Weighted Anderson clusters for a spin-½ Heisenberg strip with three sites and three squares per cell

Each cell n ∈ ℤ has spins aₙ, bₙ and cₙ of length ½ (ħ = 1), and

H = Σₙ [aₙ·bₙ + aₙ·cₙ + cₙ·aₙ₊₁ + aₙ·bₙ₊₁ + bₙ·aₙ₊₁].

Bound the ground-state energy per cell, e, by sharing each coupling among its copies in a finite cluster, equally and then optimally.

Gaps and percentage ranges come from the printed, rounded bounds, and the ranges are rounded outwards (lower ends down, upper ends up).

If the translates of K add up to H, then e is at least K's lowest level. All bounds are verified and rounded outwards. On the consecutive sites a₁, b₁, c₁, a₂, b₂ (written a₁…b₂), equal shares give

K = (1/2) (a₁·b₁ + a₂·b₂) + a₁·c₁ + c₁·a₂ + a₁·b₂ + b₁·a₂.

The sectors of K begin at −(4 + √21)/4 ≈ −2.146 for total spin ½ (5 multiplets), −0.862 for 3/2 (4) and 1.25 for 5/2 (1). So e ≥ −2.146.

On b₁…b₃, equal shares give

K = (1/2) (a₂·b₂ + a₃·b₃ + c₁·a₂ + c₂·a₃ + b₁·a₂ + b₂·a₃) + a₂·c₂ + a₂·b₃.

The sectors of K begin at −1.700 for total spin ½ (14 multiplets), −1.871 for 3/2 (14), −0.971 for 5/2 (6) and 1.25 for 7/2 (1). So e ≥ −1.871.

The lowest multiplet has ⟨a₂·b₂⟩ = −0.28 and ⟨a₃·b₃⟩ = −0.39; ⟨c₁·a₂⟩ = −0.26 and ⟨c₂·a₃⟩ = −0.39; ⟨b₁·a₂⟩ = −0.26 and ⟨b₂·a₃⟩ = −0.45. To first order, moving part of a positive coupling to a copy with a higher mean raises the level. Optimizing and rounding gives

K = a₂·b₂ + a₂·c₂ + c₁·a₂ + a₂·b₃ + b₁·a₂.

The sectors of K begin at −1.25 for total spin ½, −1.75 for 3/2, −1.75 for 5/2 and 1.25 for 7/2. So e ≥ −1.75. These shares leave a₃ out altogether.

Matrix-product states of bond dimension χ give e ≤ −1.521 (χ = 2), −1.687 (χ = 4) and −1.691 (χ = 8 to 48). For 12 of the 25 clusters tried, picked by their results, the table has the lower bound with equal shares, that level's total spin, and the bound with optimized shares. A gap is the distance to −1.691 as a fraction of |e| ≈ 1.691.

cluster | spins | states | equal shares | total spin | gap | optimized | gap | time
a₁…b₂ | 5 | 32 | −2.146 | ½ | 27% | −2.146 | 27% | 0.01 s
a₁…c₂ | 6 | 64 | −2.046 | 1 | 21% | −2.040 | 21% | 0.02 s
b₁…b₃ | 7 | 128 | −1.871 | 3/2 | 11% | −1.75 | 3.5% | 0.04 s
b₁…c₃ | 8 | 256 | −1.815 | 2 | 7.3% | −1.749 | 3.4% | 0.08 s
b₁…a₄ | 9 | 512 | −1.861 | 3/2 | 10% | −1.748 | 3.4% | 0.1 s
b₁…b₄ | 10 | 1024 | −1.790 | 2 | 5.9% | −1.731 | 2.4% | 0.3 s
a₁…b₄ | 11 | 2048 | −1.821 | 3/2 | 7.7% | −1.72901 | 2.2% | 0.9 s
b₁…c₄ | 11 | 2048 | −1.757 | 5/2 | 3.9% | −1.728 | 2.2% | 0.4 s
c₁…a₅ | 11 | 2048 | −1.832 | 3/2 | 8.3% | −1.745 | 3.2% | 0.5 s
a₁…c₄ | 12 | 4096 | −1.790 | 2 | 5.9% | −1.726 | 2.1% | 2 s
b₁…b₅ | 13 | 8192 | −1.763 | 5/2 | 4.3% | −1.716 | 1.5% | 4 s
b₁…c₅ | 14 | 16384 | −1.737 | 3 | 2.7% | −1.714 | 1.4% | 11 s

So −1.714 ≤ e ≤ −1.691. The lower bound comes from the row b₁…c₅, whose shares are listed below. Optimized, b₁…b₄ already beats the −1.737 of 14 spins with equal shares. The cluster c₁…a₅, which cuts a₁·c₁, a₁·b₂, b₁·a₂ on the left and a₅·b₅, a₅·c₅, a₄·b₅, a₅·b₆ on the right, leaves an optimized gap of 0.054, which is 1.5 times the 0.037 of b₁…c₄, which cuts a₁·b₁, a₁·c₁, a₀·b₁, a₁·b₂ on the left and c₄·a₅, a₄·b₅, b₄·a₅ on the right.

On b₁…c₅, the rounded shares below, listed from left to right, prove e ≥ −1.714. At the optimum, some state of the lowest level gives all copies of a term one mean. The means are uncertified.

term | copies' means at equal shares | new shares | common mean at the optimum | trial state
aₙ·bₙ | −0.34, −0.32, −0.32, −0.36 | 0.26, 0.38, 0.33, 0.03 | −0.341 | −0.345
aₙ·cₙ | −0.34, −0.34, −0.34, −0.40 | 0.29, 0.36, 0.32, 0.03 | −0.353 | −0.355
cₙ·aₙ₊₁ | −0.35, −0.34, −0.33, −0.38 | 0.27, 0.36, 0.33, 0.04 | −0.352 | −0.355
aₙ·bₙ₊₁ | −0.36, −0.36, −0.41 | 0.35, 0.35, 0.3 | −0.338 | −0.318
bₙ·aₙ₊₁ | −0.35, −0.34, −0.29, −0.32 | 0.24, 0.32, 0.38, 0.06 | −0.330 | −0.318

The classical energy is −1.25, so fluctuations deepen it by 35.2 to 37.2%. Linear spin-wave theory gives −1.6749, above [−1.714, −1.691].

With coupling J on bₙ·aₙ₊₁, the cluster b₁…b₃ has these rounded best shares. The upper bounds use χ ≤ 16.

J | equal-share bound | shares of aₙ·bₙ | cₙ·aₙ₊₁ | bₙ·aₙ₊₁ | e ≥ | e ≤
0.25 | −1.665 | 1, 0 | 1, 0 | 0.25, 0 | −1.544 | −1.498
0.5 | −1.720 | 1, 0 | 1, 0 | 0.5, 0 | −1.600 | −1.552
1.5 | −2.068 | 1, 0 | 1, 0 | 1.5, 0 | −1.948 | −1.870
2 | −2.301 | 1, 0 | 1, 0 | 1.75, 0.25 | −2.180 | −2.088